Temple's bound by hand for the lowest S level of charges −1, −1, +4 with masses 3, 1, 20

Particles 1, 2 and 3 have charges −1, −1, +4 and masses 3, 1, 20, and move in continuous space. With ħ = 1,
H = p₁²/6 + p₂²/2 + p₃²/40 − 4/r₁ − 4/r₂ + 1/r₁₂,
where r₁ and r₂ are measured from particle 3 and p₃ = −p₁ − p₂.
The S sector has L = 0 and even parity. Its continuum starts at E∞ = −20.86956521…, the 1s energy of the pair (1, 3), whose reduced mass is about 2.609. Enclose its lowest level E₁ with a single exponential, relative to the binding energy B = E∞ − E₁.

Bounds are rounded outwards (lower ones down, upper ones up). Gaps and the final percentages come from the printed numbers.

Removing the recoil. Particle 3's kinetic energy and a share of particle 1's attraction form a hydrogenic problem, so p₃²/40 − 0.522/r₁ ≥ −20 × 0.522²/2. That leaves an atom with a fixed centre:
H ≥ H′ = p₁²/6 + p₂²/2 − 3.478/r₁ − 4/r₂ + 1/r₁₂ − 2.72484

The next level. Removing the positive term 1/r₁₂ lowers the first levels to −28.869… (1s1s), −22.869… (1s2s) and −21.758… (1s3s). On 1s1s and 1s2s, r₁₂ has the matrix D ≈ [0.4079, −0.1333; −0.1333, 1.509], and by Cauchy–Schwarz 1/r₁₂ is at least the operator that is D⁻¹ on them and 0 elsewhere (Bazley's projection). Adding D⁻¹ to their energies gives [−26.345, 0.223; 0.223, −22.187], with eigenvalues −26.357 and −22.175. 1s3s and the higher states stay put, so, rounding down, E₂ ≥ −22.18. With no level in between, (H − E₁)(H + 22.18) ≥ 0, which is Temple's E₁ ≥ ⟨H⟩ − σ²/(−22.18 − ⟨H⟩) for a state with ⟨H⟩ < −22.18 and variance σ².

An uncorrelated function. Take φ = exp(−10.4r₁ − 3.2r₂), with θᵢ the angle at particle i:
Hφ/φ = −1958/75 − 1/(75r₁) − 0.64/r₂ + 1/r₁₂ − 1.664 cos θ₃.
Here ⟨1/r₁⟩ = 10.4, ⟨1/r₂⟩ = 3.2, ⟨1/r₁₂⟩ = 70928/24565 and ⟨cos θ₃⟩ = 0, so ⟨H⟩ ≈ −26.10667 − 0.13867 − 2.04800 + 2.88736 = −25.40598, which rounds up to −25.405. Also ⟨1/r₁₂²⟩ ≈ 15.03, ⟨1/r₁²⟩ = 216.32, ⟨1/(r₁r₁₂)⟩ = 227136/7225, ⟨1/r₂²⟩ = 20.48, ⟨1/(r₂r₁₂)⟩ = 19968/1445, ⟨cos² θ₃⟩ = 1/3 and ⟨cos θ₃/r₁₂⟩ = 10816/24565. The covariances of 1/r₁, 1/r₂, 1/r₁₂ and cos θ₃ are
[108.2, 0, 1.409, 0; 0, 10.24, 4.579, 0; 1.409, 4.579, 6.693, 0.4403; 0, 0, 0.4403, 0.3333].
Weighted by the coefficients in Hφ/φ, the diagonal gives 0.019 + 4.194 + 6.693 + 0.923 and the cross terms −7.364, so σ² ≈ 4.47. Subtracting 4.47/3.225 gives −26.792 ≤ E₁ ≤ −25.405.

A correlated function. Take φ = exp(−10.4r₁ − 3.6r₂ + 0.3r₁₂):
Hφ/φ ≈ −27.59467 − 1/(75r₁) − 0.22/r₂ + 0.6/r₁₂ + 1.04 cos θ₁ + 1.08 cos θ₂ − 1.872 cos θ₃.
Here ⟨1/r₁⟩ ≈ 10.31, ⟨1/r₂⟩ ≈ 3.331, ⟨1/r₁₂⟩ ≈ 2.931, ⟨cos θ₁⟩ ≈ 0.3107, ⟨cos θ₂⟩ ≈ 0.8975 and ⟨cos θ₃⟩ ≈ −0.02589, so ⟨H⟩ ≈ −27.59467 − 0.13747 − 0.73282 + 1.75860 + 0.32313 + 0.96930 + 0.04847 = −25.36546, which rounds up to −25.365. The covariances of 1/r₁, 1/r₂, 1/r₁₂, cos θ₁, cos θ₂ and cos θ₃ are
[106.8, −0.1365, 1.638, −0.9821, 0.4551, 0.08184; −0.1365, 11.31, 4.733, 0.4551, −0.3636, 0.01049; 1.638, 4.733, 6.720, −0.08992, −0.2598, 0.4551; −0.9821, 0.4551, −0.08992, 0.3037, −0.02498, −0.2728; 0.4551, −0.3636, −0.2598, −0.02498, 0.04662, −0.03496; 0.08184, 0.01049, 0.4551, −0.2728, −0.03496, 0.3317].
Weighted by the coefficients in Hφ/φ, the diagonal gives 0.0190 + 0.5474 + 2.4192 + 0.3285 + 0.0544 + 1.1624 and the cross terms −1.6089, so σ² ≈ 2.922. Subtracting 2.922/3.185 gives −26.283 ≤ E₁ ≤ −25.365.

For scale, a separate calculation with 91 Hylleraas terms gives −25.44115 ≤ E₁ ≤ −25.44103, whose upper end gives B ≈ 4.57. These are several choices of exp(−αr₁ − βr₂ + γr₁₂), some tuned on a coarse grid:
choice | α, β, γ | E₁ ≤ | σ² | E₁ ≥ | gap/B
hydrogenic | 10.4347…, 3.8095…, 0 | −25.151 | 7.844 | −27.80 | 0.58
tuned for ⟨H⟩ at γ = 0 | 10.4, 3, 0 | −25.411 | 4.949 | −26.943 | 0.34
tuned for Temple at γ = 0 | 10.4, 3.2, 0 | −25.405 | 4.47 | −26.792 | 0.30
tuned for ⟨H⟩ | 10.4, 3.2, 0.1 | −25.412 | 3.71 | −26.560 | 0.25
tuned for Temple | 10.4, 3.6, 0.3 | −25.365 | 2.922 | −26.283 | 0.20
exact cusps | 10.4347…, 3.8095…, 0.75 | −25.275 | 6.52 | −27.382 | 0.46

One more term, ψ = (1 + t f) exp(−10.4r₁ − 3.6r₂ + 0.3r₁₂), with t chosen for the lower bound:
f | t | E₁ ≤ | σ² | E₁ ≥ | gap/B
r₁₂² | −0.22 | −25.306 | 2.55 | −26.122 | 0.18
r₁r₂ cos θ₃ | 0.82 | −25.401 | 1.505 | −25.869 | 0.10
(r₁ − r₂)² | 0.095 | −25.3807 | 2.741 | −26.238 | 0.19
r₂² | 0.71 | −25.336 | 2.42 | −26.103 | 0.17
The table leaves out f = r₁₂, r₁r₂, r₁, r₂ and (r₁₂ − r₂), each of which removes under 3% of the lower bound's error. For f = r₁r₂ cos θ₃, in Lehmann's form, E₁ ≥ −22.18 + ‖(H + 22.18)ψ‖²/⟨ψ|H + 22.18|ψ⟩ ≈ −22.18 − (13.069 − 2.9031t + 1.7396t²)/(3.1854 + 0.083609t − 0.058545t²), which at t = 0.82 is at least −25.869.

Measured from −25.44103, that function's upper bound is 0.88% of B higher and its lower bound 9.4% lower, against 75% without repulsion. Bazley's small matrix itself gives E₁ ≥ −26.36, which is 20% lower.